Onsager's bound for 250 ions in a round harmonic trap

250 classical point ions move in three dimensions, each of charge q = 1. A pair at distance r has the energy qq′/r, and the trap gives each particle ρ²/2, where ρ is its distance from the centre. Enclose the lowest energy E₀.

Bounds are rounded outwards (lower ones down, upper ones up). Gaps come from the printed bounds.

Onsager's idea is to smear each charge over a ball of radius a. By Newton's theorem that can only lower the repulsions, and it adds the self-energy 3q²/(5a). The result is a charged fluid, whose energy is convex in its density, so it can't lie below the fluid's equilibrium.

The fluid. A layer that encloses the charge y balances at ρ³ = y, and adds (3/2)(y²)^(1/3) per unit charge, whose integral is 0.9(y⁵)^(1/3). Here y runs from 0 to 250, so ρ runs from 0 to 6.2996 and the energy is 8929.13.

Smearing also raises a particle's trap energy by (3/10)qa². The two costs are least at a³ = q, when the ball has the fluid's density, and then total 0.9q²/a. So a = 1, and with the unrounded a each particle costs 0.9. Subtracting 225.00 gives E₀ ≥ 8704.13.

The best of 29 numerical descents gives 8704.13 ≤ E₀ ≤ 8706.92. Its particles lie at these ρ:
fluid | crystal | 2a | median distance to the nearest particle
0.00–6.30 | 6 at 1.16–1.27, 30 at 2.42–3.05, 77 at 3.91–5.05, 137 at 5.50–5.67 | 2.00 | 1.66

Overlapping balls account for 18.5% of the gap (uncertified, from unrounded values): 1057 pairs within 2.00, the closest at 1.53. The rest is the smeared crystal's energy above the fluid's. Relative to the correlation energy, 222.2, by which the crystal undercuts the 8929.13 of the fluid, the gap is 1.3%. Other shapes, each at its best size, do no better:
smearing | lower bound | gap
hollow spheres | 8692.8 | 6.4%
Gaussian clouds | 8696.4 | 4.7%

By the virial theorem the trap holds a third of E₀, so in any ground state its energy is between 2901.37 and 2902.31, and the root-mean-square ρ between 4.8177 and 4.8186.